The curvature of the energy in N for the spin-1/2 XXZ model on a graph of five sites and seven bonds

The bonds ⟨ij⟩ are 1–2, 1–3, 2–3, 2–4, 2–5, 3–4, 3–5. H = Σ J [Δ SᵢᶻSⱼᶻ − SᵢˣSⱼˣ − SᵢʸSⱼʸ], in the sector whose total Sᶻ is N below its maximum. With E(N) the lowest eigenvalue, is G = E(N + 1) + E(N − 1) − 2E(N) positive?
  (a) N = 2; J = 4; Δ = 3
  (b) N = 2; J = 4; Δ = −1/2

Bounds are rounded outwards (lower ones down, upper ones up). Percentages come from the rounded numbers as printed.

(a) Take N = 1. No off-diagonal element is positive, so by Perron–Frobenius some ground state is nonnegative and has every symmetry. Up to the site permutations (1 4 5), (1 4) and (2 3), the amplitudes (with their weights) are ψ₁ on ↓↑↑↑↑ (3), ψ₂ on ↑↓↑↑↑ (2). The weight w counts the configurations that share an amplitude. H is symmetric for the squared norm Σ wψ², and ⟨H⟩ = Σ wψ(Hψ)/Σ wψ². On the amplitudes, H acts as
  (Hψ)₁ = 9ψ₁ − 4ψ₂
  (Hψ)₂ = −6ψ₁ − 5ψ₂
For any positive ψ, the lowest level is a weighted average of the entry-by-entry ratios Hψ/ψ, as the overlap of ψ with that nonnegative ground state shows. So the least ratio is a lower bound (Barta), while ⟨H⟩ is an upper bound. ψ = (8, 31) gives Hψ = (−52, −203), with ratios of about −6.5, −6.55. The least gives E(1) ≥ −203/31 ≥ −6.5484, and ⟨H⟩ = (−1248 − 12586)/(192 + 1922) = −6917/1057 ≤ −6.5439.

Take N = 2. The amplitudes (with their weights) are ψ₁ on ↓↓↑↑↑ (6), ψ₂ on ↓↑↑↓↑ (3), ψ₃ on ↑↓↓↑↑ (1). Now
  (Hψ)₁ = −5ψ₁ − 4ψ₂ − 2ψ₃
  (Hψ)₂ = −8ψ₁ − 3ψ₂
  (Hψ)₃ = −12ψ₁ − 15ψ₃
ψ = (5, 3, 25) gives Hψ = (−87, −49, −435), with ratios of about −17.4, −16.33, −17.4. The least gives E(2) ≥ −87/5 = −17.4, and ⟨H⟩ = (−2610 − 441 − 10875)/(150 + 27 + 625) = −6963/401 ≤ −17.3640.

Take N = 3. The amplitudes (with their weights) are ψ₁ on ↓↓↓↑↑ (3), ψ₂ on ↓↓↑↓↑ (6), ψ₃ on ↓↑↑↓↓ (1). Now
  (Hψ)₁ = −3ψ₁ − 8ψ₂
  (Hψ)₂ = −4ψ₁ − 5ψ₂ − 2ψ₃
  (Hψ)₃ = −12ψ₂ − 15ψ₃
ψ = (3, 5, 25) gives Hψ = (−49, −87, −435), with ratios of about −16.33, −17.4, −17.4. The least gives E(3) ≥ −87/5 = −17.4, and ⟨H⟩ = (−441 − 2610 − 10875)/(27 + 150 + 625) = −6963/401 ≤ −17.3640.

Hence G ≥ −17.4 − 6.5484 − 2·(−17.364) = 10.7796 and G ≤ −17.364 − 6.5439 − 2·(−17.4) = 10.8921, a range of 1.0% of the uncertified numerical value 10.823. So G > 0, and at any chemical potential μ strictly between −10.8156 and −0.036, E − μN is lower at N = 2 than at 1 or 3.

(b) Take N = 1. Up to the site permutations (1 4 5), (1 4) and (2 3), the amplitudes (with their weights) are ψ₁ on ↓↑↑↑↑ (3), ψ₂ on ↑↓↑↑↑ (2). Now
  (Hψ)₁ = −(3/2)ψ₁ − 4ψ₂
  (Hψ)₂ = −6ψ₁ − (3/2)ψ₂
ψ = (31, 38) gives Hψ = (−397/2, −243), with ratios of about −6.40, −6.39. The least gives E(1) ≥ −397/62 ≥ −6.4033, and ⟨H⟩ = (−36921/2 − 18468)/(2883 + 2888) ≤ −6.3989.

Take N = 2. The amplitudes (with their weights) are ψ₁ on ↓↓↑↑↑ (6), ψ₂ on ↓↑↑↓↑ (3), ψ₃ on ↑↓↓↑↑ (1). Now
  (Hψ)₁ = −(3/2)ψ₁ − 4ψ₂ − 2ψ₃
  (Hψ)₂ = −8ψ₁ + (1/2)ψ₂
  (Hψ)₃ = −12ψ₁ + (5/2)ψ₃
ψ = (34, 33, 40) gives Hψ = (−263, −511/2, −308), with ratios of about −7.74, −7.74, −7.7. The least gives E(2) ≥ −511/66 ≥ −7.7425, and ⟨H⟩ = (−53652 − 50589/2 − 12320)/(6936 + 3267 + 1600) ≤ −7.7324.

Take N = 3. The amplitudes (with their weights) are ψ₁ on ↓↓↓↑↑ (3), ψ₂ on ↓↓↑↓↑ (6), ψ₃ on ↓↑↑↓↓ (1). Now
  (Hψ)₁ = (1/2)ψ₁ − 8ψ₂
  (Hψ)₂ = −4ψ₁ − (3/2)ψ₂ − 2ψ₃
  (Hψ)₃ = −12ψ₂ + (5/2)ψ₃
ψ = (33, 34, 40) gives Hψ = (−511/2, −263, −308), with ratios of about −7.74, −7.74, −7.7. The least gives E(3) ≥ −511/66 ≥ −7.7425, and ⟨H⟩ = (−50589/2 − 53652 − 12320)/(3267 + 6936 + 1600) ≤ −7.7324.

Hence G ≥ −7.7425 − 6.4033 − 2·(−7.7324) = 1.319 and G ≤ −7.7324 − 6.3989 − 2·(−7.7425) = 1.3537, a range of 2.6% of the numerical value 1.334. So G > 0, and at any chemical potential μ strictly between −1.3291 and −0.0101, E − μN is lower at N = 2 than at 1 or 3.